Bosons with density-assisted hopping on the simple cubic lattice at filling 1

Each site of the infinite simple cubic lattice holds any number of bosons, n = b†b. A site has 6 neighbours.
H = −Σ_⟨ij⟩ K_ij + Σ u_i, with K_ij = b_i†b_j + (1/8)b_i†(n_i + n_j)b_j + h.c. and u = 4n(n − 1).
Bound e, the lowest energy per site at mean density ⟨n⟩ = 1.

Bounds and percentage ranges are rounded outwards (lower ends down, upper ends up), and the tail's coefficients down. Gaps and other percentages come from the printed numbers.

Anderson's bound writes H as a sum of overlapping cluster Hamiltonians h, each at least its lowest level. A chemical potential handles the density: replacing u by v = u + 2n shifts e by 2. Each h conserves N = Σ n, so small N can be diagonalized (levels at or near the minimum are rounded down, to certified floors). For the tail of large N, h is bounded by a sum of one-site floors, since K_ij ≤ κ_i + κ_j with κ = (7/8)n + ¼n².
A bond has h = −K₁₂ + (1/6)(v₁ + v₂). On |1, 1⟩, |2, 0⟩ (symmetrized) it is [2/3, −9/4; −9/4, 2]. For N = 0…4 the lowest levels are 0, −0.667, −1.0134, −0.954, −0.49. For whole n the floor is (5/12)n² − (29/24)n ≥ n − 2.875 on each end, so h ≥ N − 5.75, which is at least −0.75 from N = 5 on. So e ≥ −2 + 3 × (−1.0134) ≥ −5.041.

For the star of bonds around a site, let h be 0.54u + 1.09n at the centre, plus the mean of 0.46u + 1.58n − 3K over its 6 neighbours. For N = 0…10 the lowest levels are 0, −0.616, −1.038, −1.35, −1.575, −1.722, −1.7957, −1.7963, −1.723, −1.577, −1.355, and none is below −1.060 from there to N = 17. For whole n the floor is 1.41n² − 3.695n ≥ 0.6n − 2.95 on the centre and (109/600)n² − 0.48084n ≥ 0.6n − 1.60752 on each of 6 tips, so h ≥ 0.6N − 12.596, which is at least −1.796 from N = 18 on. The stars add up to H with u replaced by u + 2.67n, so e ≥ −2.67 − 1.7963 ≥ −4.467.

Trial states bound e from above. The best Gutzwiller product of one-site states that was found has probabilities P(0), P(1), … ≈ 0.267, 0.501, 0.199, 0.030, 0.003, <0.001, … with |⟨b⟩| = 0.96. From its unrounded amplitudes, on-site energy 2.441 and hopping −6.703 give e ≤ −4.262. Products of clusters of 2 sites, holding 1/6 of the bonds, give −4.267. Those of 4 sites, holding 1/3 of the bonds, give −4.273.

In the table, a cluster's bonds first have equal weights within a class, each with its share of its ends. Then each u, n and bond gets its own weight. The chemical potential is optimized for every entry. Sectors up to the listed N are certified one by one, on symmetric states, which hold the lowest level by Perron–Frobenius. Gaps from the reweighted bounds to −4.273 are relative to T = 6.69, the size of the hopping energy in the cluster product.
clusters | sites | N ≤ | states in the largest sector | e ≥ (equal) | e ≥ (reweighted) | gap | seconds
bonds | 2 | 24 | 13 | −5.041 | −5.041 | 11% | 0.05
4-rings | 4 | 10 | 47 | −4.643 | −4.643 | 5.5% | 0.04
two 4-rings on one bond | 6, 6 | 15 | 3936 | −4.532 | −4.519 | 3.7% | 2
stars | 7 | 17 | 797 | −4.469 | −4.467 | 2.9% | 0.6

Once averaged over the lattice's symmetries, a state has the same ⟨n⟩, ⟨u⟩ and ⟨K⟩ throughout each class, and reweighting exploits that. The optimum of the equally weighted stars has these uncertified averages:
part | averages | its best share of the class's u or K
α: 1 site of degree 6 | ⟨n⟩ = 1.00, ⟨u⟩ = 2.25 | 0.54
β: 6 sites of degree 1 | ⟨n⟩ = 1.00, ⟨u⟩ = 2.12 | 0.46
6 bonds α–β | ⟨K⟩ = 2.22 | 1.00
After reweighting, ⟨u⟩ = 2.19 on sites and ⟨K⟩ = 2.22 on bonds. Leaving the weights of n or of u unoptimized gives −4.468 or −4.469. With all weights free, also making equivalent sites agree on every P(n) up to n = 4 adds nothing visible. At the reweighted optimum (−4.467) the 7-site cluster has N = 7, and P(n) ≈ 0.247, 0.530, 0.199, 0.023, 0.001, <0.001, … on a site of degree 6, against 0.265, 0.504, 0.199, 0.030, 0.002, <0.001, … in the cluster product. Thus −4.467 ≤ e ≤ −4.273, and the Gutzwiller bound is too high by 0.16% to 3.1% of T.

With the hopping scaled by s, using reweighted stars:
s | e ≥ | Gutzwiller e ≤ | its largest |⟨b⟩|
1/4 | −0.241 | −0.061 | 0.56
1/2 | −1.341 | −1.138 | 0.88
3/4 | −2.840 | −2.629 | 0.94
5/4 | −6.155 | −5.967 | 0.98
As e is concave in s, the true hopping energy at s = 1 is at least (−6.155 + 4.273)/0.25 = −7.528 and at most (−4.273 + 1.341)/0.5 = −5.864.